Smearing bounds for a quantum plasma of two species

Point charges Z fill space on a rigid background of charge density −3/(4πr_s³), with Coulomb forces, in Hartree units. We bound the ground-state energy per particle, ε, at r_s = 0.1, 0.5, 2 and 30.

Species | Fixed share | Z | Mass | Statistics
A | 0.1 | 2 | 1 | Fermi, two flavours
B | 0.9 | 4 | 2 | Fermi, two flavours

Bounds are rounded outwards (lower ones down, upper ones up) unless marked ≈, and each species' trial energy is rounded up. Gaps come from the printed numbers.

Following Lieb and Narnhofer, smear each charge over a radius R, with a share Q(y) of it within yR. By Newton's theorem that lowers the repulsion, and with the self-energies Z²α/R added the electrostatic energy is positive. Here α = (1 + ∫₀¹Q²/y² dy)/2. The background costs ZβR²/(2r_s³) more, with β = ∫₀¹y² dQ. The best R = r_s∛(Zα/β) bounds the potential energy by −cZ^(5/3)/r_s, where c = (3/2)∛(α²β).

(a) The density ∝ y(1 + 4y²) has Q = (3/11)y⁴ + (8/11)y⁶, so Q²/y² = (9/121)y⁶ + (48/121)y⁸ + (64/121)y¹⁰. Then 2α = 1 + 9/847 + 16/363 + 64/1331 = 30824/27951, and β = 2/11 + 6/11 = 8/11. So ∛(α/β) = 0.9118 and c ≤ 0.9071.

(b) The density ∝ y²(1 + 3y²)(1 − y⁴) has Q = (693/848)y⁵ + (1485/848)y⁷ − (385/848)y⁹ − (945/848)y¹¹, so Q²/y² = (480249/719104)y⁸ + (1029105/359552)y¹⁰ + (1671615/719104)y¹² − (613305/179776)y¹⁴ − (2658425/719104)y¹⁶ + (363825/359552)y¹⁸ + (893025/719104)y²⁰. Then 2α = 1 + 53361/719104 + 93555/359552 + 1671615/9348352 − 40887/179776 − 2658425/12224768 + 363825/6831488 + 42525/719104 = 13926528/11794991, and β = 495/848 + 1155/848 − 315/848 − 10395/11024 = 435/689. So ∛(α/β) = 0.9779 and c ≤ 0.9056.

(c) The density ∝ (1 − y) has Q = 4y³ − 3y⁴, so Q²/y² = 16y⁴ − 24y⁵ + 9y⁶. Then 2α = 1 + 16/5 − 4 + 9/7 = 52/35, and β = 12/5 − 2 = 2/5. So ∛(α/β) = 1.229 and c ≤ 0.9066.

The uniform ball has α = β = 3/5 and c = 9/10, the best of these. Here ⟨Z^(5/3)⟩ = 0.1 × 3.1748 + 0.9 × 10.079 = 9.3886, which one radius for all would raise to ∛(⟨Z²⟩²⟨Z⟩) = ∛(14.8² × 3.8) = 9.4067. Ideal Fermi seas bound the kinetic energy by (0.1 × 0.097758 + 0.9 × 0.21149)/r_s² ≈ 0.20012/r_s². From above, fermions take the best of a Fermi sea, a polarized one and a polarized determinant of Gaussians on a bcc lattice. The species are either mixed but independent, or apart in neutral domains, and the table has each one's energy per particle.

r_s | 0.1 | 0.5 | 2 | 30
ε ≥, uniform balls of one radius | −64.65 | −16.14 | −4.183 | −0.2820
ε ≥, (a) | −65.16 | −16.24 | −4.209 | −0.2837
ε ≥, (b) | −65.02 | −16.21 | −4.202 | −0.2832
ε ≥, (c) | −65.11 | −16.23 | −4.206 | −0.2836
ε ≥, uniform balls with R ∝ ∛Z | −64.49 | −16.10 | −4.175 | −0.2815
A mixed | 4.33 (sea) | −0.75 (polarized) | −0.360 (crystal) | −0.0325 (crystal)
B mixed | −24.20 (sea) | −11.89 (crystal) | −3.702 (crystal) | −0.2830 (crystal)
ε ≤, mixed | −21.34 | −10.77 | −3.367 | −0.2579
A apart | 55.07 (sea) | −0.12 (sea) | −0.678 (crystal) | −0.0818 (crystal)
B apart | −24.25 (sea) | −12.06 (crystal) | −3.763 (crystal) | −0.2881 (crystal)
ε ≤, apart | −16.31 | −10.86 | −3.454 | −0.2674
best gap/(0.9⟨Z^(5/3)⟩/r_s) | 51% | 31% | 17% | 5.0%